Ground state of 4 logarithmic charges on the interval (−2, 3) beside 3 fixed charges

4 classical unit charges move on the interval (−2, 3), with the pair energy −ln|x − x′|. Each also has the energy U(x) = −5 ln|x + 2| − (3/2) ln|x| − 2 ln|x − 3|, from a charge 5 fixed at −2, a charge 3/2 fixed at 0 and a charge 2 fixed at 3. Find the lowest energy E₀, and how many charges lie on each side of 0.

Bounds, including the cost of any other n, are rounded outwards (lower ones down, upper ones up). Gaps come from the printed bounds.

With the order fixed, and the number n of charges left of 0, every term is convex, so the energy lies above its tangent plane and a stationary point is that sector's minimum. Following Stieltjes, let y = Π(x − x_i). The force on x_i from the other mobile charges is y″/(2y′), and must equal U′ = −5/(x + 2) − (3/2)/x − 2/(x − 3). So (x³ − x² − 6x)y″ + (17x² − 25x − 18)y′ vanishes at all 4 zeros of y, and is a multiple of y. The leading power fixes the factor as 80x + λ, with λ still free.

Moving 80xy to the left leaves a tridiagonal eigenvalue problem for λ:
1 ↦ −80x
x ↦ −63x² − 25x − 18
x² ↦ −44x³ − 52x² − 48x
x³ ↦ −23x⁴ − 81x³ − 90x²
x⁴ ↦ −112x⁴ − 144x³
The leading minors of λ minus this matrix, by the three-term recursion, are
λ
λ² + 25λ − 1440
λ³ + 77λ² − 3164λ − 74880
λ⁴ + 158λ³ − 887λ² − 430164λ − 362880
λ⁵ + 270λ⁴ + 13497λ³ − 784532λ² − 38062080λ + 207360000

The last has 5 real roots. Each gives a y with a different n, as isolating its zeros in interval arithmetic shows, so every sector is covered. Σx and E use the unrounded zeros.
λ | Σx | zeros | n | E, at least
−173.921 | −2.692 | −1.225, −0.821, −0.464, −0.183 | 4 | −7.4665
−105.204 | 0.295 | −1.097, −0.641, −0.263, 2.296 | 3 | −18.1554
−45.658 | 2.884 | −0.934, −0.41, 1.758, 2.47 | 2 | −24.9248
4.984 | 5.086 | −0.705, 1.247, 1.987, 2.557 | 1 | −28.3125
49.799 | 7.035 | 0.803, 1.502, 2.119, 2.611 | 0 | −28.648221
Each sector attains its E, so −28.648221 ≤ E₀ ≤ −28.648220, with n = 0. Any other n costs at least 0.33 more. For n = 0, y ≈ x⁴ − 7.035x³ + 17.64x² − 18.45x + 6.670.

Cluster bounds, for comparison. Averaging over all subsets of m charges, E is 12/(m(m − 1)) times the mean energy of a subset in the weaker field tU, with t = (m − 1)/3. The same equation gives a subset's minimum. The last column is the gap per pair, relative to the unit coupling.
m | t | best positions | minimum | factor | lower bound | gap
2 | 1/3 | 1.034, 2.474 | −5.20359 | 6 | −31.222 | 43%
3 | 2/3 | 0.883, 1.824, 2.565 | −14.74608 | 2 | −29.493 | 14%